Is Seidl's plan optimal for three electrons with a softened Coulomb repulsion?

On a continuous line, the unit cells from x = 0 to 8 have constant densities ρ = A 0.15, B 0.2, C 0.25, D 0.3, E 0.35, F 0.45, G 0.6, H 0.7. Pairs at distance d repel with w = 1/√(d² + 2.25). V is the least mean repulsion of any plan, a joint distribution of the 3 positions with density ρ.

Bounds on V are rounded outwards (lower ones down, upper ones up), and percentages come from the printed numbers. Numbers after “at least” are rounded down, and those after “within” up, as is the constant κ.

With ∫xρ = 15.25 and ∫x²ρ = 91.40, the mean d² of a pair is at most (91.40 − 232.56/3) ≈ 13.9, which would need a fixed centre of mass. As w is falling and convex in d², V ≥ 0.746.

The running totals of ρ are 0.15, 0.35, 0.6, 0.9, 1.25, 1.7, 2.3, 3. Seidl's plan puts particles where they reach t, t + 1 and t + 2, for t uniform in (0, 1), moving linearly through
t | positions | repulsion, at the unrounded positions
0 | 0, 4.29, 6.5 | 0.744
0.15 | 1, 4.71, 6.75 | 0.813
0.25 | 1.5, 5, 6.92 | 0.851
0.3 | 1.75, 5.11, 7 | 0.869
0.35 | 2, 5.22, 7.07 | 0.890
0.6 | 3, 5.78, 7.43 | 0.979
0.7 | 3.33, 6, 7.57 | 1.010
0.9 | 4, 6.33, 7.86 | 1.070
1 | 4.29, 6.5, 8 | 1.095
Integrating over t gives V ≤ 0.935663. The plan would be optimal if w were convex in d, but w is concave below d ≈ 1.06. The tangent at d = 1.91 stays under w down to 0, and using it on that stretch makes w convex and gives V ≥ 0.933924. The two differ because neighbours come within 1.50.

A plan on cell centres becomes a continuous one, with the same distances, when all particles slide together across their cells. This one gives V ≤ 0.966:
probability | cells | d | repulsion, rounded
0.15 | AEG | 4, 6, 2 | 0.234 + 0.162 + 0.400 = 0.796
0.1 | BEG | 3, 5, 2 | 0.298 + 0.192 + 0.400 = 0.890
0.1 | BFH | 4, 6, 2 | 0.234 + 0.162 + 0.400 = 0.796
0.25 | CFH | 3, 5, 2 | 0.298 + 0.192 + 0.400 = 0.890
0.1 | DFH | 2, 4, 2 | 0.400 + 0.234 + 0.400 = 1.034
0.05 | DGG | 3, 3, 0 | 0.298 + 0.298 + 0.667 = 1.263
0.15 | DGH | 3, 4, 1 | 0.298 + 0.234 + 0.555 = 1.087
0.1 | EGH | 2, 3, 1 | 0.400 + 0.298 + 0.555 = 1.253

For a lower bound, take any plan and round each coordinate up or down at random, independently and without bias, to a mesh of spacing h. That adds a variance of h²/6 on average, so if w″ ≤ κ the repulsion rises by at most κh²/6 for each pair, or κh²/2 in all. Here w″ peaks at d² = 3.375, and κ = 0.06 suffices. Whatever the plan, each cell's weight goes equally to its ends, giving node occupations m. So for any potential u on the nodes, the rounded plan costs at least the mesh bound, Σmu + min(repulsion − Σu), minimized over all their configurations. For h = 1, with an optimal u rounded:
x = 0, 1, 2, 3, 4, 5, 6, 7, 8: m = 0.075, 0.175, 0.225, 0.275, 0.325, 0.4, 0.525, 0.65, 0.35; u = 0, 0.065, 0.158, 0.265, 0.409, 0.469, 0.559, 0.591, 0.394
Rounded down, Σmu is 1.2558 and the minimum is −0.3293, with particles at 1, 5 and 7.

Finer meshes, with upper bounds from sliding plans across cells of side h (the best of which stands for V in gap/V), give
h | nodes | mesh bound | κh²/2, rounded up | V ≥ | V ≤ | gap/V | time
1 | 9 | 0.926 | 0.030 | 0.896 | 0.966 | 7.5% | 0.01 s
1/2 | 17 | 0.9365 | 0.0075 | 0.9290 | 0.9398 | 1.2% | 0.01 s
1/4 | 33 | 0.93612 | 0.00188 | 0.93424 | 0.93652 | 0.24% | 0.02 s
1/8 | 65 | 0.93575 | 0.00047 | 0.93528 | 0.93592 | 0.068% | 0.06 s
1/16 | 129 | 0.935677 | 0.000118 | 0.935559 | 0.935729 | 0.018% | 0.2 s
1/32 | 257 | 0.935669 | 0.000030 | 0.935639 | 0.935677 | 0.0041% | 2 s

The best of these bounds are 0.935639 ≤ V ≤ 0.935663, so Seidl's plan is within 0.0026%, but not proved optimal. Changing the range in w = 1/√(d² + s), and taking the better of the mesh h = 1/16 and the bounds from Seidl's plan:
s | V ≥ | V ≤ | Seidl's plan | which is
0.25 | 1.0976 | 1.0977 | 1.0977 | optimal, as the tangent at d = 0.64 leaves w unchanged at all its distances
1 | 1.0245 | 1.0246 | 1.0246 | optimal, as the tangent at d = 1.28 leaves w unchanged at all its distances
6.25 | 0.76859 | 0.76867 | 0.76954 | too high by at least 0.11%
20.25 | 0.53866 | 0.53870 | 0.54319 | too high by at least 0.83%